Quantum free energy of a fourfold warped Mexican hat at T = 1/2

With ħ and Boltzmann's constant 1, H = (p_x² + p_y²)/2 + V on the whole plane, and V = −2x² − 2y² + (1/2)(x² + y²)² + 2x²y². Bound F = −T ln Z, where Z = tr e^(−H/T).

Bounds are rounded outwards (lower ones down, upper ones up), and the gaps between them come from the printed numbers, unless stated otherwise.

Expanded, V = (1/2)x⁴ + 3x²y² + (1/2)y⁴ − 2x² − 2y².

Take a Gaussian state centred at 0 with covariances [5/11, 0; 0, 5/11] in position and [3/4, 0; 0, 3/4] in momentum. By Wick, ⟨x⁴⟩ = 75/121, ⟨x²y²⟩ = 25/121, ⟨y⁴⟩ = 75/121, ⟨x²⟩ = 5/11 and ⟨y²⟩ = 5/11, so ⟨H⟩ = 3/4 + 75/242 + 75/121 + 75/242 − 10/11 − 10/11 = 83/484. The covariances' product has eigenvalues (n + ½)² = 15/44, 15/44, and those Bose occupations give the entropy S = Σ[(n + 1)ln(n + 1) − n ln n] ≈ 0.5903. Any state has ⟨H⟩ − TS ≥ F (Gibbs–Bogoliubov), so F ≤ −0.1236.

Oscillator states |n,m⟩ of frequencies 4/3 and 4/3 have ⟨H⟩ = (27/64)n² + (27/16)nm + (27/64)m² + (83/192)n + (83/192)m + 1/96, whose lowest values are 0.010, 0.865, 0.865, 2.563, 2.563, 3.406. By Peierls's inequality their Boltzmann factors sum to at most Z, so all those with n, m ≤ 17 together give F ≤ −0.1490.

From below, V = (1/4)x² + (1/4)y² − 81/32 + P with P = (1/2)(x² + y² − 9/4)² + 2(xy)² ≥ 0. Dropping P lowers every level, and leaves a harmonic well with floor −81/32 and ω² = 1/2, 1/2. The floor plus Σ T ln(2 sinh(ω/2T)), about −2.5313 + 0.2143 + 0.2143, gives F ≥ −2.1027.

Golden–Thompson, tr e^(A+B) ≤ tr e^A e^B, puts F above its classical value: Z ≤ (T/2π) ∫e^(−V/T). The first factor is 0.079577, and interval arithmetic puts the integral at most 108.71, so F ≥ −1.0789.

Jensen's inequality for paths about their centroid (Feynman–Hibbs) smears V with variance 1/(12T) = 1/6 into (1/2)x⁴ + 3x²y² + (1/2)y⁴ − x² − y² − 1/2. The same formula then bounds Z from below, with an integral of at least 23.583, so F ≤ −0.3147.

Another split, picked for its gap in a larger basis, is V = (5/2)x² + (5/2)y² − 81/8 + P with P = (1/2)(x² + y² − 9/2)² + 2(xy)². Now keep P, and let Π project on the harmonic well's states of few quanta. The levels of ΠHΠ bound F from above. Replacing P by the smaller PΠ(ΠPΠ)⁻¹ΠP (Bazley–Fox) bounds it from below, and changes only finitely many harmonic levels, so the rest sum exactly. Gaps are relative to the estimated mean energy above V's minimum, Δ ≈ 2.03.
quanta | states | F ≥ | F ≤ | gap/Δ | time
1 | 3 | −4.072 | 0.361 | 218% | <0.01 s
2 | 6 | −2.200 | −0.210 | 98% | <0.01 s
4 | 15 | −0.511 | −0.404 | 5.3% | <0.01 s
6 | 28 | −0.459 | −0.442 | 0.84% | <0.01 s
8 | 45 | −0.4526 | −0.4496 | 0.15% | <0.01 s
12 | 91 | −0.451522 | −0.451427 | 0.0047% | 0.02 s
16 | 153 | −0.4514924 | −0.4514889 | 0.00017% | 0.05 s
22 | 276 | −0.4514913 | −0.4514912 | 4.9×10⁻⁶% | 0.2 s
With 28 states the first levels lie in [−0.263, −0.257], [0.51, 0.56], [0.51, 0.56], [1.30, 1.35], [2.38, 2.43], [2.40, 2.47]. With the first split, 45 states would leave an unrounded gap of 13% of Δ. That split's harmonic bound beats the first row's lower bound.

These are the bounds on F over a range of temperatures, with each simple method's parameters chosen anew.
T | harmonic: F ≥ | classical: F ≥ | 276 states | Gaussian: F ≤ | Peierls: F ≤ | Hibbs: F ≤
1 | −3.037 | −1.523 | [−1.113, −1.112] | −0.626 | −0.736 | −1.071
1/2 | −2.103 | −1.079 | [−0.452, −0.451] | −0.123 | −0.149 | −0.314
1/4 | −1.823 | −1.168 | [−0.282, −0.281] | −0.033 | −0.035 | 0.016
1/8 | −1.763 | −1.401 | [−0.262, −0.261] | −0.028 | −0.030 | 0.699